The anatomy of a DQG certificate for cyclic P₃⁻ with P1–P3 and P2–P3 at 2.7 Å, (8e, 7o)

The model geometry is C2v, with these bond lengths in Å: P1–P2 2.46; P1–P3, P2–P3 2.07. From there P1–P3 and P2–P3 are set to 2.7 Å, with the other exactly given coordinates fixed. H is the Coulomb Hamiltonian of 8 electrons in the 7 natural orbitals of a ¹A₁ CASSCF/cc-pVDZ solution, with 19 inner orbitals (10 a₁, 1 a₂, 2 b₁, 6 b₂) kept full. This finite model is defined by its integrals in double precision, and its lower bounds say nothing about the continuum.

Orbitals (C2v labels; main atomic weights):
1 (b₁): π(P2–P3, P1–P3); P3 3p 84%, P1/P2 3p 15%
2 (a₁): σ(P2–P3, P1–P3); P1/P2 3p 60%, P3 3p 36%
3 (b₂): σ(P2–P3, P1–P3); P1/P2 3p 54%, P3 3p 45%
4 (b₁): mixed π; P1/P2 3p 84%, P3 3p 15%
5 (a₂): π*(P1–P2); P1/P2 3p 100%
6 (b₂): σ*(P2–P3, P1–P3); P3 3p 54%, P1/P2 3p 45%
7 (a₁): σ*(P2–P3, P1–P3); P3 3p 60%, P1/P2 3p 32%

The determinant Φ with occupations |2222000⟩ lies at −1022.0737 hartree. E is H's lowest singlet eigenvalue, in millihartree (mEh) from there, and −E will be called the correlation energy. Which spin and symmetry blocks of the D, Q and G conditions carry the lower bound, and which squares hold its slack?

Energy bounds are rounded outwards (lower ones down, upper ones up). The gaps and percentages that follow come from the printed numbers, except the channels' shares in Φ and Ψ, which are rounded to add up to 100%.

⟨H⟩ is linear in the one- and two-electron density matrices (the moments), so its minimum under conditions that every state obeys is a lower bound, here certified in interval arithmetic. The minimizing moments are called the optimum. With annihilators a, occupations n = a†a and their total N, ⟨B†B⟩ ≥ 0 for any linear combination B of monomials aa (D), a†a† (Q) or a†a (G). For aaa (T1) or a†aa (T2), the three-electron terms cancel in ⟨B†B + BB†⟩ ≥ 0. T2′ is ⟨B†B + CC†⟩ ≥ 0, where C is of type a†aa and B adds single annihilators to it. The moments are spin-invariant, and obey the sum rules ⟨X(N − 8)⟩ = ⟨XS_z⟩ = 0 for X = 1 or a†a. So the 8 electrons form 10 singlet and 18 triplet pairs, and the 6 holes 6 and 9. The singlet operators are P(p,q) = (a_p↑a_q↓ + a_q↑a_p↓)/√2, P(p,p) = a_p↑a_p↓ and C(p,q) = (a†_p↑a_q↑ + a†_p↓a_q↓)/√2, and the triplets are represented by R(p,q) = a_p↑a_q↑ and M(p,q) = a†_p↑a_q↓. Each condition thus splits into a singlet and a triplet channel, which are matrices with a row for each operator.

Full CI (136 ¹A₁ functions) gives a state Ψ with the leading weights |2222000⟩ 0.634, |2220200⟩ 0.233, |2112011⟩ 0.026, |2202020⟩ 0.021, |2110211⟩ 0.010, |2121110⟩ 0.0088 and occupations 1.976, 1.901, 1.870, 1.448, 0.571, 0.138, 0.097. Another singlet lies only about 10 mEh higher, so an optimum may resemble a mixture of states more than Ψ. Ψ proves E ≤ −123.97 and is numerically exact, so a lower bound's gap to that is its own slack. DQG gives E ≥ −145.9 in 0.2 s, a gap of 21.93 mEh, or 18% of the correlation energy.

The multipliers found write H − L = Σ w B†B, with L the bound and w ≥ 0 in mEh, up to the sum rules and the spin average. So in Φ the squares add up to −L = 145.9 mEh. These are the largest, with the leading terms of each normalized B (all such details are uncertified).
block | terms of B that annihilate Φ | its other terms | w | ⟨B†B⟩ in Φ | product
G singlet B₂ | 0.48 C(2,6) − 0.41 C(4,5) − 0.37 C(3,7) + … | −0.31 C(5,4) + 0.12 C(6,2) + 0.08 C(5,1) − 0.08 C(7,3) | 411 | 0.12 | 49.3
G singlet A₁ | 0.56 C(3,6) − 0.56 C(2,7) − 0.29 C(5,5) + … | 0.23 C(1,1) + 0.22 C(6,3) − 0.19 C(4,4) − 0.18 C(7,2) + … | 526 | 0.082 | 43.1
Q singlet A₁ | 0.72 P†(4,4) − 0.39 P†(1,4) + 0.24 P†(1,1) + … | 0.47 P†(5,5) + … | 124 | 0.23 | 28.5
Q singlet A₁ | 0.76 P†(1,1) + 0.47 P†(1,4) + 0.25 P†(2,2) + … | 0.15 P†(7,7) + 0.13 P†(6,6) − 0.05 P†(5,5) | 109 | 0.039 | 4.25
That is 86% of the sum.

In Ψ they add up to the gap, and the bound would be exact if every B annihilated Ψ. These are the largest there.
block | terms of B that annihilate Φ | its other terms | w | ⟨B†B⟩ in Ψ | product
G singlet A₁ | 0.56 C(3,6) − 0.56 C(2,7) − 0.29 C(5,5) + … | 0.23 C(1,1) + 0.22 C(6,3) − 0.19 C(4,4) − 0.18 C(7,2) + … | 526 | 0.0071 | 3.73
G singlet B₂ | 0.50 C(2,6) − 0.49 C(3,7) − 0.48 C(6,7) + … | 0.11 C(5,1) − 0.04 C(5,4) − 0.03 C(7,3) + 0.02 C(6,2) | 99.7 | 0.023 | 2.29
G singlet B₂ | 0.48 C(2,6) − 0.41 C(4,5) − 0.37 C(3,7) + … | −0.31 C(5,4) + 0.12 C(6,2) + 0.08 C(5,1) − 0.08 C(7,3) | 411 | 0.0049 | 2.01
G singlet B₁ | 0.50 C(5,6) − 0.45 C(1,7) + 0.42 C(1,2) + … | −0.16 C(5,3) − 0.07 C(7,4) − 0.06 C(7,1) | 35.5 | 0.034 | 1.21
That is 42% of the sum.

Each channel's share of those two sums, over all its squares before rounding, and the bound without it:
channel | rows | in Φ | in Ψ | E ≥ without it | factor on the gap
D singlet | 28 | 2% | 3% | −146.5 | ×1.03
D triplet | 21 | < 1% | < 1% | −145.9 | ×1.00
Q singlet | 28 | 28% | 21% | −169.3 | ×2.07
Q triplet | 21 | < 1% | 6% | −149.8 | ×1.18
G singlet | 49 | 66% | 55% | −623 | ×22.8
G triplet | 49 | 4% | 15% | −153.4 | ×1.34

Without the G singlet, the optimum violates G, for example on orbitals 1 [π(P2–P3, P1–P3)], 3 [σ(P2–P3, P1–P3)], 5 [π*(P1–P2)] and 6 [σ*(P2–P3, P1–P3)]. Take B₁ = n₁↑, B₂ = n₅↓ and B₃ = a†₃↓a₆↓.
rounded mean of | Ψ | optimum
B₁†B₁ = n₁↑ | 0.988 | 0.652
B₂†B₂ = n₅↓ | 0.285 | 0.514
B₃†B₃ = (1−n₃↓)n₆↓ = n₆↓ − n₃↓n₆↓ | 0.049 | 0.221
B₁†B₂ = n₁↑n₅↓ | 0.278 | 0.505
B₁†B₃ = n₁↑a†₃↓a₆↓ | −0.002 | −0.115
B₂†B₃ = n₅↓a†₃↓a₆↓ | 0.011 | 0.214
For B = B₁ − B₂ + B₃, the last column gives ⟨B†B⟩ = 0.652 + 0.514 + 0.221 − 2×0.505 − 2×0.115 − 2×0.214 = −0.281, against 0.740 in Ψ.

Without the Q singlet, the optimum violates Q, for example on orbitals 4 [mixed π] and 5 [π*(P1–P2)]. Take B₁ = a†₅↑a†₅↓ and B₂ = a†₄↑a†₄↓.
rounded mean of | Ψ | optimum
B₁†B₁ = (1−n₅↑)(1−n₅↓) = 1 − n₅↑ − n₅↓ + n₅↑n₅↓ | 0.702 | 0.233
B₂†B₂ = (1−n₄↑)(1−n₄↓) = 1 − n₄↑ − n₄↓ + n₄↑n₄↓ | 0.261 | 0.163
B₁†B₂ = a₅↓a₅↑a†₄↑a†₄↓ = a†₄↑a†₄↓a₅↓a₅↑ | −0.422 | −0.289
In the last column the cross term's size exceeds the Cauchy–Schwarz limit √(0.233×0.163) = 0.195. For B = B₁ + B₂, ⟨B†B⟩ = 0.233 + 0.163 − 2×0.289 = −0.182, against 0.119 in Ψ.

Without the G triplet, the optimum violates G, for example on orbitals 1 [π(P2–P3, P1–P3)] and 5 [π*(P1–P2)]. For B = a†₁↑a₅↓, B†B = (1−n₁↑)n₅↓ = n₅↓ − n₁↑n₅↓ has the mean 0.007 in Ψ, but −0.045 in that optimum.

Without the Q triplet, the optimum violates Q, for example on orbitals 3 [σ(P2–P3, P1–P3)] and 6 [σ*(P2–P3, P1–P3)]. For B = a†₃↑a†₆↑, B†B = (1−n₃↑)(1−n₆↑) = 1 − n₃↑ − n₆↑ + n₃↑n₆↑ has the mean 0.016 in Ψ, but −0.014 in that optimum.

Dropping a single symmetry block of G gives these lower bounds, and factors on the gap.
symmetry | rows | singlet | triplet
A₁ | 13 | −606 (×22.0) | −148.3 (×1.11)
A₂ | 12 | −147.3 (×1.06) | −146.3 (×1.02)
B₁ | 12 | −147.9 (×1.09) | −146.2 (×1.01)
B₂ | 12 | −334 (×9.58) | −149.5 (×1.16)

Adding three-index channels to DQG, one at a time:
added | rows | E ≥ | gap closed | seconds
T1 doublet | 112 | −138.71 | 33% | 0.3
T1 quartet | 35 | −144.8 | 5.0% | 0.2
T2′ doublet | 350 | −130.10 | 72% | 1
T2′ quartet | 147 | −136.84 | 41% | 0.3
all four | 644 | −129.54 | 75% | 1.4